Error bounds on the spatial extent of H₂AlCH₂

H₂AlCH₂ has the twofold axis z pointing from Al to C, and its two ends twisted by τ from the planar (yz) form. It has Al–H = 1.59 Å, Al–C = 1.93 Å, C–H′ = 1.10 Å, ∠HAlC = 119°, ∠H′CAl = 124° and τ = 0°. Ĥ is the Coulomb Hamiltonian of 9 electrons (14 more are frozen) in 9 orbitals: 6a₁² 2b₂² 7a₁² 3b₂² 2b₁¹ of Hartree–Fock (ROHF) in cc-pVDZ, and the lowest 4 of the 6 virtual combinations closest to the STO-3G space. Its rounded integrals define a finite-basis problem, not the continuum one. Energies are in mEh, with totals counted from E(ROHF) = −282.055 Eh. The spin-averaged Fock levels are 6a₁ −559 (42% on Al), 2b₂ −557 (51% on C), 7a₁ −436 (43% on C), 3b₂ −422 (70% on H), 2b₁ −134 (92% on C), 3b₁ 236 (91% on Al), 8a₁ 363 (53% on Al), 4b₂ 508 (52% on Al) and 9a₁ 537 (63% on Al). Percentages are uncertified weights of orbitals on sets of like atoms and, below, of vectors in excitations i → a of the ROHF determinant (only the largest are listed).

ψ is the lowest of 2168 ²B₁ states (in C₂v), and A is the spatial extent, Σr² over the 9 active electrons, about the centre of nuclear charge (in a₀²). Operators are projected on these states. Enclose ⟨A⟩ in ψ from the means E, a and standard deviations σ, Δ of Ĥ, A in trial states φ: configuration interaction truncated by excitation rank. A sharp floor under the second level may be used. Bounds are rounded outwards. Widths are taken from the printed bounds; other table entries, intermediate steps and diagnostics use unrounded values.

As an exception, ratios quoted in the text come from the printed numbers. Bounds on sin θ are rounded up, and the worst-case cos θ down.

The one-electron matrix of A has the rounded eigenvalues 4.8, 6.82, 7.46, 9.03, 10.08, 11.22, 14.21, 17.65, 18.37. Filling the unrounded ones from either end with 5 up spins and 4 down spins gives A₋ = 66.3 ≤ A ≤ A₊ = 133. Shell by shell, ROHF gives 2×11.236 (6a₁) + 2×13.129 (2b₂) + 2×11.066 (7a₁) + 2×15.216 (3b₂) + 9.867 (2b₁) ≈ 111.16. The determinant's Δ² = 2×3.91² (3b₂ → 4b₂) + 2×3.82² (2b₂ → 4b₂) + 2×3.78² (6a₁ → 8a₁) + 2×2.21² (7a₁ → 9a₁) + 2×2.03² (7a₁ → 8a₁) + 2×1.05² (6a₁ → 9a₁) + … ≈ 10.4², and its σ² = 184² is 13% 6a₁ 3b₂ → 8a₁ 4b₂, 10% 6a₁ 7a₁ → 8a₁ 9a₁ and 9.9% 3b₂² → 8a₁². The second ²B₁ level (90% 2b₁ → 3b₁), rounded down, is β = 286. A verified Cholesky factorization of Ĥ − β plus a rank-one term proves that only ψ lies below it (this step needs the whole matrix, and is not timed below).

Write ψ = φ cos θ + χ sin θ, with χ ⊥ φ. Any admixture of levels above β adds to the spread of φ's energy, so (Temple, Eckart) tan θ ≤ σ/(β − E), which for CIS is 183.5/(286 + 0.3): at worst, sin θ = 0.5397 and cos θ = 0.8418. If B ⪰ 0 has mean b in φ, Cauchy–Schwarz gives ⟨B⟩ ≥ ⟨ψ|B|φ⟩²/b ≥ (b cos θ − Δ sin θ)²/b for a positive bracket (Weinhold). Here a = 111.16 and Δ = 10.45. For B = A − 66.3 the bracket is 44.86×0.8418 − 10.45×0.5397 = 32.12, so ⟨A⟩ ≥ 66.3 + 32.12²/44.86 ≈ 89. For B = 133 − A the bracket is 21.84×0.8418 − 10.45×0.5397 = 12.75, so ⟨A⟩ ≤ 133 − 12.75²/21.84 ≈ 125.6.

The same steps for each trial state, with the milliseconds taken to find it, give:
φ | dimension | ms | E | σ | a | Δ | sin θ ≤ | lower | upper
ROHF | 1 | <0.1 | 0.0 | 184 | 111.16 | 10.4 | 0.541 | 89.2 | 125.6
CIS | 14 | 0.8 | −0.3 | 184 | 111.16 | 10.4 | 0.540 | 89.3 | 125.6
CISD | 124 | 3 | −27.5 | 36.0 | 110.82 | 9.67 | 0.115 | 108.0 | 113.3
CISDT | 528 | 44 | −27.8 | 28.3 | 110.82 | 9.66 | 0.0898 | 108.7 | 112.7
CISDTQ | 1267 | 370 | −28.1 | 3.54 | 110.81 | 9.65 | 0.0113 | 110.58 | 111.04
CISDTQ5 | 1896 | 1500 | −28.1 | 1.83 | 110.81 | 9.65 | 0.00583 | 110.69 | 110.93
CISDTQ56 | 2134 | 2200 | −28.1 | 0.139 | 110.811 | 9.65 | 0.000444 | 110.802 | 110.820

The ROHF value, 111.16097, is first excluded by CISDTQ, and CISDTQ56 proves that correlation in this space lowers ⟨A⟩ by 0.340 to 0.359 a₀². The width at CISDTQ56 is 5.1% of 0.350, the distance from ROHF's 111.161 to the uncertified true 110.811.

Diagonalization (uncertified) gives E₀ = −28.10 and ⟨A⟩ = 110.8109, and locates the slack. For some of the trial states, the table compares the bound on sin θ that an exact E₀ would allow with the true value, and then shows what the error χ is made of and how much it changes ⟨A⟩:
φ | E − E₀ | Eckart's √((E − E₀)/(β − E₀)) | true sin θ | χ | unsigned cosine of χ and (A − a)φ | linear term, sin 2θ ⟨χ, Aφ⟩ | ⟨A⟩ − a
CIS | 28 | 0.30 | 0.16 | 96% doubles | 0.085 | −0.27 | −0.35
CISD | 0.64 | 0.046 | 0.019 | 55% triples | 0.022 | −0.0079 | −0.010
CISDT | 0.33 | 0.033 | 0.012 | 96% quadruples | 0.037 | −0.0085 | −0.0097
CISDTQ | 0.0041 | 0.0036 | 0.0012 | 80% 5-fold excitations | 0.00030 | 6.8×10⁻⁶ | −8.1×10⁻⁶
CISDTQ5 | 0.00092 | 0.0018 | 0.00051 | 99% 6-fold excitations | 0.0041 | −4.0×10⁻⁵ | −4.4×10⁻⁵

At CISD, the bound on sin θ is 6.1 times the truth: it allows for an error only 314 above E₀, while the root-mean-square excitation is 1890. For CISD, (A − a)φ is 97% singles and χ mainly triples, and taking the two as parallel overstates the linear term 45-fold.

With CISDTQ56's sin θ ≤ 0.000444, other observables are bounded too:
observable | range | ROHF | a | Δ | lower | upper
electron repulsion, Σ1/r_ij over pairs of the 9 active electrons (in Eh) | [9.25, 13.96] | 10.1294 | 10.07994 | 0.417 | 10.07957 | 10.08032
dipole moment μ_z, Σqz over all charges q, about the centre of nuclear charge (in D) | [−34.6, 52.1] | 0.761 | 0.817 | 5.76 | 0.812 | 0.823

Varying Al–C, with new orbitals, CISDTQ56 gives:
Al–C | β − E | σ | sin θ ≤ | range | a | Δ | lower | upper
1.70 Å | 363 | 0.0938 | 0.000259 | [63.7, 129.4] | 102.7804 | 9.59 | 102.7754 | 102.7854
1.93 Å | 314 | 0.139 | 0.000444 | [66.3, 133] | 110.811 | 9.65 | 110.802 | 110.820
2.30 Å | 261 | 0.326 | 0.00126 | [73.1, 147.8] | 125.549 | 9.97 | 125.523 | 125.574
2.60 Å | 228 | 0.404 | 0.00178 | [79.5, 163.3] | 139.279 | 10.4 | 139.242 | 139.316
3.10 Å | 152 | 0.343 | 0.00226 | [92, 194] | 165.48 | 11.3 | 165.43 | 165.54

So ⟨A⟩ rises at each step from 1.70 Å to 3.10 Å.